Second-order bounds on the occupation of π₅ in 1,4-cyclohexadiene

1,4-Cyclohexadiene, C₆H₈, has the SMILES C1=CCC=CC1, whose order numbers its heavy atoms. Its heavy atoms are held planar, with these (x, y, z) in Å and their images under x → −x, y → −y and z → −z: C1 (0, −1.26, −0.67), C3 (0, 0, 1.50), H on C3 (−0.87, 0, 2.18). The other hydrogens lie on the outer bisectors, with C–H = 1.09 Å. π means odd in x. Ĥ is the Coulomb Hamiltonian of 8 π electrons (36 more are frozen) in 8 orbitals: π₁² π₂² π₃² π₄² of Hartree–Fock (RHF) in cc-pVDZ, and the 4 virtual π combinations closest to the STO-3G space. Its rounded integrals define a finite-basis problem, not the continuum one. Energies are in Eh, with totals counted from E(RHF) = −231.852 Eh. The Fock levels are π₁ −0.591 (33% on H), π₂ −0.557 (45% on H), π₃ −0.359, π₄ −0.329, π₅ 0.288, π₆ 0.294, π₇ 0.639 (48% on H) and π₈ 0.683 (40% on H). Percentages are uncertified weights of orbitals on atoms (all H together) and, below, of vectors in excitations i → a of the RHF determinant (only the largest are listed).

ψ is the lowest of 480 ¹Ag states (in D₂h), and A is the occupation of π₅, the number of electrons in that orbital. Operators are projected on these states. Enclose ⟨A⟩ in ψ with a width quadratic in the error of the trial states φ: configuration interaction truncated by excitation rank. A sharp floor under the second level may be used. Bounds are rounded outwards. Widths are taken from the printed bounds; other table entries, intermediate steps and diagnostics use unrounded values.

As exceptions, shares of the width and ratios quoted in the text come from the printed numbers. The bound s on the sine of φ's angle to ψ is rounded up.

The one-electron matrix of A has the rounded eigenvalues 0 (×7), 1. Filling the unrounded ones from either end with 4 pairs gives A₋ = 0 ≤ A ≤ A₊ = 2. The second ¹Ag level (23% π₃ π₄ → π₅ π₆), rounded down, is β = 0.370. A verified Cholesky factorization of Ĥ − β plus a rank-one term proves that only ψ lies below it (this step needs the whole matrix, and is not timed below). Let E and a be the means in φ, r = (Ĥ − E)φ, σ = ‖r‖ and f = (A − a)φ. By Temple and Eckart, the sine of φ's angle to ψ is at most s = σ/√(σ² + (β − E)²).

For x ⊥ φ, subtracting [Ĥ, |x⟩⟨φ| − |φ⟩⟨x|] from A leaves ⟨A⟩ unchanged since ψ is an eigenstate (the hypervirial theorem). In φ, the mean becomes a′ = a − 2⟨r, x⟩ and the spread ρ = ‖f − Kx‖, where K is Ĥ − E projected off φ. Splitting ψ along and across φ then puts ⟨A⟩ between a′ ∓ 2sρ + s²(A∓ − a′ ∓ 2σ‖x‖), and solving Kx ≈ f removes the term linear in s.

CISDTQ5 has E = −0.0683 and σ = 0.01150, so s = 0.01150/√(0.01150² + 0.4383²) ≈ 0.0263. It has a = 0.06331, ‖f‖ = 0.2979 and ⟨r, f⟩ = 0. On f, K has mean 0.79047 and root mean square 0.80764, so the best multiple is x = (0.79047/0.80764²) f = 1.21 f, with ρ = 0.2979×√(1 − (0.79047/0.80764)²) ≈ 0.0611. With x minimizing ρ among m vectors f, Kf, …:
m | ms | ρ | ‖x‖ | a′ | 2sρ | lower | upper
0 | – | 0.298 | 0 | 0.06331 | 0.0156 | 0.047 | 0.081
1 | 2 | 0.0611 | 0.361 | 0.06331 | 0.00321 | 0.0600 | 0.0679
2 | 5 | 0.0268 | 0.383 | 0.06356 | 0.00141 | 0.0620 | 0.0664
4 | 8 | 0.00607 | 0.390 | 0.06344 | 0.000319 | 0.0630 | 0.0651
8 | 11 | 0.000274 | 0.391 | 0.06345 | 1.44×10⁻⁵ | 0.0633 | 0.0649
16 | 15 | 2.11×10⁻⁶ | 0.391 | 0.06345 | 1.10×10⁻⁷ | 0.0634 | 0.0648

At m = 8 the bounds are 0.06345 − 1.44×10⁻⁵ − 0.000688×(0.063 + 0.0090) and 0.06345 + 1.44×10⁻⁵ + 0.000688×(1.937 + 0.0090). The two terms in ρ are then 1.8% of the width, against 92% at m = 0. The last x is 29% π₃ π₄ → π₅ π₆, 27% π₄² → π₅² and 27% π₃² → π₅², and its largest contributions to a′ − a are 5.3×10⁻⁵ (π₁ π₂ π₃² π₄² → π₅² π₆² π₇ π₈), 1.6×10⁻⁵ (π₁² π₃² π₄² → π₅² π₆² π₈²) and 1.5×10⁻⁵ (π₁² π₃² π₄² → π₅² π₆² π₇²).

Diagonalization gives 0.0634741, from which these errors are counted. Each row uses the first m within 15% of its best width, and the last column divides its width by 0.0635, the distance from RHF's 0 to the uncertified true 0.0635 (A₋ or A₊ marks a bound no better than that):
φ | dimension | σ | s | error of a | of the last a′ | width at m = 0 | m used | lower | upper | relative width
RHF | 1 | 0.257 | 0.572 | −0.063 | −0.063 | 0.66 | 0 | A₋ | 0.66 | 10
CISD | 49 | 0.0773 | 0.175 | −0.0085 | −0.0029 | 0.22 | 4 | 0.055 | 0.124 | 1.1
CISDT | 153 | 0.0767 | 0.174 | −0.0084 | −0.0028 | 0.21 | 4 | 0.055 | 0.123 | 1.1
CISDTQ | 327 | 0.0119 | 0.0272 | −0.00017 | −2.5×10⁻⁵ | 0.034 | 8 | 0.0633 | 0.0649 | 0.025
CISDTQ5 | 431 | 0.0115 | 0.0263 | −0.00016 | −2.3×10⁻⁵ | 0.034 | 8 | 0.0633 | 0.0649 | 0.025
CISDTQ56 | 475 | 0.000852 | 0.00195 | −6.8×10⁻⁷ | −6.1×10⁻⁸ | 0.0024 | 16 | 0.0634737 | 0.0634814 | 0.00012

For RHF the commutator gains less than 15%. From CISD to CISDTQ56, s falls 90-fold, the plain width 92-fold and the corrected one 9000-fold. The largest changes of occupation from RHF are π₁ −0.017, π₃ −0.069, π₄ −0.060, π₅ +0.063 and π₆ +0.069 (uncertified).